Density-matrix bounds for singlet GeF⁻ as its bond stretches, (10e, 7o)

The bond length is set to r = 1.6, 1.84, 2.2, 2.7, 3.1, 3.7 and 4.6 Å. At each point H is the Coulomb Hamiltonian of 10 electrons in the 7 natural orbitals of a ¹A₁ CASSCF/cc-pVDZ solution, with 16 inner orbitals (9 a₁, 1 a₂, 3 b₁, 3 b₂) kept full. This finite model is defined by its integrals in double precision, and its lower bounds say nothing about the continuum.

Orbitals at 1.84 Å (C2v labels; main atomic weights):
1 (a₁): Ge 4sσ
2 (b₁), 3 (b₂): F 2pπ
4 (a₁): σ; F 2p 78%, Ge 4p 16%
5 (b₁), 6 (b₂): Ge 4pπ
7 (a₁): σ*; Ge 4p 54%, F 2p 10%, non-valence 28%

E(r) is H's lowest singlet eigenvalue, in millihartree (mEh) from −2174.729 hartree. The correlation energy will mean its depth below the restricted Hartree–Fock solution of H that is reached from Φ, the closed-shell determinant of these orbitals with most weight in that state. How do the lower bounds hold up along this path, and do MP2 or coupled cluster fall below them?

Energy bounds are rounded outwards (lower ones down, upper ones up), and MP2, CCSD and CCSD(T) energies towards E. The bounds' gaps, and the percentages that follow, come from the printed numbers, and are rounded up where marked ≤.

⟨H⟩ is linear in the one- and two-electron density matrices (the moments), so its minimum under conditions that every state obeys is a lower bound, here certified in interval arithmetic. The minimizing moments are called the optimum. With annihilators a, occupations n = a†a and their total N, ⟨B†B⟩ ≥ 0 for any linear combination B of monomials aa (D), a†a† (Q) or a†a (G). For aaa (T1) or a†aa (T2), the three-electron terms cancel in ⟨B†B + BB†⟩ ≥ 0. The moments are spin-invariant, and obey the sum rules ⟨X(N − 10)⟩ = ⟨XS_z⟩ = 0 for X = 1 or a†a.

Full CI gives the trial state Ψ (¹A₁), which is numerically exact, so the gaps below are the lower bounds' own slack.
r | natural occupations | weight of Φ | correlation energy | E ≤
1.6 Å | 2.00 2.00 2.00 1.99 1.00 1.00 0.02 | 0.49 | 40.4 | −8.729
1.84 Å | 2.00 2.00 2.00 1.98 1.00 1.00 0.02 | 0.49 | 43.8 | −44.566
2.2 Å | 2.00 2.00 2.00 1.97 1.00 1.00 0.04 | 0.49 | 46.8 | −25.648
2.7 Å | 2.00 2.00 2.00 1.95 1.00 1.00 0.05 | 0.49 | 47.4 | 17.403
3.1 Å | 2.00 2.00 2.00 1.96 1.06 0.94 0.04 | 0.52 | 45.2 | 44.649
3.7 Å | 2.00 2.00 2.00 1.99 1.07 0.93 0.01 | 0.53 | 36.4 | 72.962
4.6 Å | 2.00 2.00 2.00 1.99 1.06 0.94 0.01 | 0.53 | 33.1 | 91.366

Lower bounds, with each gap as a share of the correlation energy:
r | DQ | DQG | DQG+T1 | DQG+T1+T2
1.6 Å | −56.8 (119%) | −9.495 (1.9%) | −9.316 (1.5%) | −8.761 (0.079%)
1.84 Å | −104.8 (138%) | −45.512 (2.2%) | −45.236 (1.5%) | −44.602 (0.082%)
2.2 Å | −98.1 (155%) | −26.702 (2.3%) | −26.355 (1.5%) | −25.672 (0.051%)
2.7 Å | −64.1 (172%) | 16.549 (1.8%) | 16.850 (1.2%) | 17.395 (0.017%)
3.1 Å | −44.4 (197%) | 43.950 (1.5%) | 44.216 (0.96%) | 44.639 (0.022%)
3.7 Å | −16.5 (246%) | 72.851 (0.30%) | 72.914 (0.13%) | 72.959 (0.0082%)
4.6 Å | 7.9 (252%) | 91.098 (0.81%) | 91.315 (0.15%) | 91.364 (≤ 0.0061%)
mean seconds | 0.03 | 0.06 | 0.1 | 0.6

Next is the DQG optimum, uncertified. An eigenvalue is the least value of a condition's mean square over B with coefficients of norm 1 (– if above −10⁻⁵). At every point another singlet is so close that the optimum may resemble a mixture of states.
r | DQG gap | largest difference from Ψ's occupations | T1 eigenvalue | T2 eigenvalue | gap closed by T1
1.6 Å | 0.766 | 0.0009 | −0.00045 | −0.00072 | 23%
1.84 Å | 0.946 | 0.0016 | −0.00087 | −0.0013 | 29%
2.2 Å | 1.054 | 0.0026 | −0.0015 | −0.0024 | 33%
2.7 Å | 0.854 | 0.0024 | −0.0019 | −0.0033 | 35%
3.1 Å | 0.699 | 0.079 | −0.0014 | −0.0018 | 38%
3.7 Å | 0.111 | 0.0037 | −0.00063 | −0.00098 | 57%
4.6 Å | 0.268 | 0.0098 | −0.0017 | −0.0021 | 81%

At 1.84 Å, Ψ has the leading weights |2222200⟩ 0.493, |2222020⟩ 0.493, |2220202⟩ 0.0042 (digits are occupations of that point's natural orbitals, in order). The DQG optimum violates T2, for example on orbitals 4 [σ] and 7 [σ*]. For B = a†₇↓a₇↑a₄↑ (braces are anticommutators), {B†, B} = n₄↑n₇↑(1−n₇↓) + (1−n₄↑)(1−n₇↑)n₇↓ = n₇↓ + n₄↑n₇↑ − n₄↑n₇↓ − n₇↑n₇↓ has the mean 0.0002 in Ψ, but −0.0002 in that optimum. Alone, this inequality gives E ≥ −45.469, closing 4.5% of the gap.

That optimum also violates T1, for example on orbitals 1 [Ge 4sσ], 4 [σ] and 7 [σ*]. Take B₁ = a₇↑a₁↓a₁↑ and B₂ = a₇↑a₄↓a₄↑.
rounded mean of | Ψ | DQG
{B₁†, B₁} = n₁↑n₁↓n₇↑ + (1−n₁↑)(1−n₁↓)(1−n₇↑) = 1 − n₁↑ − n₁↓ − n₇↑ + n₁↑n₁↓ + n₁↑n₇↑ + n₁↓n₇↑ | 0.01101 | 0.01076
{B₂†, B₂} = n₄↑n₄↓n₇↑ + (1−n₄↑)(1−n₄↓)(1−n₇↑) | 0.00058 | 0.00037
{B₁†, B₂} = [n₇↑ + (1−n₇↑)]a†₁↑a†₁↓a₄↓a₄↑ = a†₁↑a†₁↓a₄↓a₄↑ | 0.00143 | 0.00237
In the last column the cross term's size exceeds the Cauchy–Schwarz limit √(0.01076×0.00037) = 0.00200. For B = B₁ − 4B₂, ⟨B†B + BB†⟩ = 0.01076 + 16×0.00037 − 8×0.00237 = −0.00228, against 0.00885 in Ψ. Alone, this 2×2 block gives E ≥ −45.501, closing 1.2% of the gap.

At 2.2 Å, where the DQG gap is largest in mEh, Ψ has the leading weights |2222200⟩ 0.490, |2222020⟩ 0.490, |2220202⟩ 0.0070. The DQG optimum violates T2, for example on orbitals 4 [σ] and 7 [σ*]. For B = a†₇↓a₇↑a₄↑, {B†, B} = n₄↑n₇↑(1−n₇↓) + (1−n₄↑)(1−n₇↑)n₇↓ = n₇↓ + n₄↑n₇↑ − n₄↑n₇↓ − n₇↑n₇↓ has the mean 0.0002 in Ψ, but −0.0004 in that optimum. Alone, this inequality gives E ≥ −26.641, closing 5.8% of the gap.

That optimum also violates T1, for example on orbitals 1 [Ge 4sσ], 4 [σ] and 7 [σ*]. Take B₁ = a₇↑a₁↓a₁↑ and B₂ = a₇↑a₄↓a₄↑.
rounded mean of | Ψ | DQG
{B₁†, B₁} = n₁↑n₁↓n₇↑ + (1−n₁↑)(1−n₁↓)(1−n₇↑) = 1 − n₁↑ − n₁↓ − n₇↑ + n₁↑n₁↓ + n₁↑n₇↑ + n₁↓n₇↑ | 0.0170 | 0.0167
{B₂†, B₂} = n₄↑n₄↓n₇↑ + (1−n₄↑)(1−n₄↓)(1−n₇↑) | 0.0008 | 0.0004
{B₁†, B₂} = [n₇↑ + (1−n₇↑)]a†₁↑a†₁↓a₄↓a₄↑ = a†₁↑a†₁↓a₄↓a₄↑ | 0.0024 | 0.0038
In the last column the cross term's size exceeds the Cauchy–Schwarz limit √(0.0167×0.0004) = 0.0026. For B = B₁ − 4B₂, ⟨B†B + BB†⟩ = 0.0167 + 16×0.0004 − 8×0.0038 = −0.0073, against 0.0106 in Ψ. Alone, this 2×2 block gives E ≥ −26.664, closing 3.6% of the gap.

At 4.6 Å, Ψ has the leading weights |2222200⟩ 0.528, |2222020⟩ 0.467, |2220202⟩ 0.0021. The DQG optimum violates T2, for example on orbitals 1 [F 2pπ] and 5, 6 [Ge 4pπ]. For B = a†₁↓a₆↑a₅↑, {B†, B} = (1−n₁↓)n₅↑n₆↑ + n₁↓(1−n₅↑)(1−n₆↑) = n₁↓ − n₁↓n₅↑ − n₁↓n₆↑ + n₅↑n₆↑ has the rounded mean 0.0000 in Ψ, but −0.0012 in that optimum. Alone, this inequality, the better of two tried, gives E ≥ 91.100, closing 0.7% of the gap.

MP2, CCSD (iterated from the CISD amplitudes) and CCSD(T) are floating-point values for the same H, on the restricted Hartree–Fock solution that Φ relaxes to. A ? means that the printed bounds do not decide. Unmarked values lie above E.
r | HOMO–LUMO gap (hartree) | MP2 | CCSD | CCSD(T)
1.6 Å | 0.23 | 9.7 | −5.7 | −8.644
1.84 Å | 0.23 | −24.7 | −41.4 | −44.27
2.2 Å | 0.23 | −4.1 | −22.8 | −25.28
2.7 Å | 0.23 | 39.6 | 19.05 | 17.62
3.1 Å | 0.24 | 65.7 | 45.35 | 44.757
3.7 Å | 0.24 | 93.0 | 73.033 | 72.961 ?
4.6 Å | 0.23 | 110.7 | 91.368 | 91.365 ?
None of the values shown falls below a lower bound.

One point's lower bound and another's upper bound enclose E(4.6 Å) − E(1.84 Å), which the trial energies put at 135.932.
conditions | at least | at most | width over that
DQG | 91.098 − (−44.566) = 135.664 | 91.366 − (−45.512) = 136.878 | 0.89%
DQG+T1 | 91.315 − (−44.566) = 135.881 | 91.366 − (−45.236) = 136.602 | 0.53%
DQG+T1+T2 | 91.364 − (−44.566) = 135.93 | 91.366 − (−44.602) = 135.968 | 0.028%
DQG proves that 1.84 Å is the lowest of these points in this orbital space, whereas DQ cannot rule out 1.6 Å, 2.2 Å or 2.7 Å.